Is there a gap in a qutrit chain with the moves 01 ↔ 10, 02 ↔ 11 and 12 ↔ 21?

Each site of an infinite chain has the states |0⟩, |1⟩, |2⟩, and H = Σhᵢ, where hᵢ acts on 2 consecutive sites as P₁ + P₂ + P₃ + P₄, with orthogonal projectors on
P₁: 2|01⟩ − |10⟩
P₂: |02⟩ + 3|11⟩
P₃: |12⟩ − |21⟩
P₄: the span of |20⟩, |22⟩
Bound Δ, the infimum of the positive spectrum over all finite defects and domain walls between zero-energy states.

All bounds are rounded outwards (lower ones down, upper ones up). The percentage width comes from the printed bounds, as does the percentage after “at least”, which is rounded down.

The moves conserve the count N(1) + 2N(2). Up to period 3, the repeating pattern on which no term acts is 0.

Upper bounds. H maps a finite defect in such patterns only to other shapes and positions of it, and any positive level among these is at least Δ (z is the Bloch phase per step, tried at ±1). A search of hundreds of defects for low levels gave this example:
- …000 1 000… only hops, in steps of 1. On it 5H = 5 − 2z − 2z⁻¹. At z = 1 this is 1/5.

On 3 sites, h₁+h₂ splits the strings on which it acts into connected classes:
001 010 100: [[4,−2,0], [−2,5,−2], [0,−2,1]]/5, eigenvalues 0, 3/5, 7/5
002 011 020 101 110: [[1,3,0,0,0], [3,17,0,−4,0], [0,0,11,0,3], [0,−4,0,10,−4], [0,0,3,−4,11]]/10, characteristic polynomial (x − 1)(625x⁴ − 2500x³ + 3025x² − 1050x + 36), eigenvalues 0.0384, 0.515, 1, 1.49, …
012 021 102 111: [[13,−5,−4,0], [−5,6,0,3], [−4,0,3,3], [0,3,3,18]]/10, characteristic polynomial 1000x⁴ − 4000x³ + 4720x² − 1440x + 9, eigenvalues 0.00638, 0.459, 1.54, 1.99
022 112 121 202 211: [[11,3,0,0,0], [3,14,−5,0,0], [0,−5,10,0,−5], [0,0,0,11,3], [0,0,−5,3,14]]/10, characteristic polynomial (x − 2)(20x² − 30x + 9)(20x² − 50x + 29), eigenvalues (15 − 3√5)/20, (25 − 3√5)/20, (15 + 3√5)/20, (25 + 3√5)/20, …
120 201 210: [[15,0,−5], [0,18,−4], [−5,−4,7]]/10, characteristic polynomial (x − 2)(5x² − 10x + 3), eigenvalues (5 − √10)/5, (5 + √10)/5, 2
122 212 221: [[3,−1,0], [−1,2,−1], [0,−1,3]]/2, eigenvalues 1/2, 3/2, 2
200: 1
220 (and 1 more with this spectrum): 2

A short certificate, checked exactly, is M = 0.7{h₁,h₂} + 0.3{h₂,h₃} + {h₁,h₃} + ΣᵢΣ_P aᵢ(P) Pᵢ ≥ 0, where h = ΣP:
projector | a₁, a₂, a₃ | 1 − Σa
P₁ | 0.28, 0.53, 0.08 | 0.11
P₂ | 0.4, 0.2, 0.29 | 0.11
P₃ | 0.42, 0.15, 0.32 | 0.11
P₄ | 0.1, 0.65, 0.14 | 0.11
The anticommutators have total weight 1 at each distance up to 2, as in H², and farther terms commute and have products ≥ 0. So the translates of M add up to at most H² − 0.11H, and Δ ≥ 0.11.

Lower bounds. Let εₘ be the least nonzero level of m consecutive terms with open ends. Terms more than 1 apart commute, so their products are ≥ 0, and ‖h‖ ≤ 1. Squaring the block and adding its translates, as Knabe did, then gives Δ ≥ (mεₘ − 1)/(m − 1), which no length below makes positive. More flexibly, a semidefinite program makes Σᵢⱼhᵢhⱼ/(m − |i − j|) − γΣhᵢ/m + Y⊗1 − 1⊗Y ≥ 0 on the block, where Y acts on the excited states of m − 1 terms, within each class of strings that they connect. Over all translates Y cancels and only distant products are missing, so H² ≥ γH and Δ ≥ γ.
m | largest matrix | εₘ ≥ | in the class of | unknowns in Y | γ | seconds
2 | 5 | 0.00638 | 012 | 5 | fails (≈ −0.88) | 0.02
3 | 12 | 0.0321 | 0012 | 58 | 0.199999 | 0.05
4 | 30 | 0.0394 | 00012 | – | not run | 0.01
5 | 76 | 0.0414 | 000012 | – | not run | 0.04
6 | 196 | 0.0419 | 0000012 | – | not run | 0.1

What mattered at m = 3. Each version of that inequality is limited by a worst block state (uncertified), whose products at distance 0, 1, … add up to about the best γ, in units of its energy. With Y = 0 it has 2, 52, 46% of its energy on successive terms, whereas Y forces equal shares.
version | % of its energy in the leading parts of h | products by distance | γ
Y = 0 | P₁: 57, P₂: 43, the rest: <1 | 1.000, −1.451, 0.053 | none
no products beyond distance 1 | P₄: 34, P₂: 29, P₃: 27, P₁: 10 | 1.0000, −0.9950 | 0.00500
full | P₁: 100 | 1.000, −0.800, ≈0 | 0.199999

So 0.199999 ≤ Δ ≤ 1/5, a width of under 0.001% of the upper bound. The level ε₆ ≤ 0.0420, with ≈0, ≈0, <1, 4, 52, 44% of its energy on successive terms, lies at least 78% below Δ: the ends put it inside the bulk gap.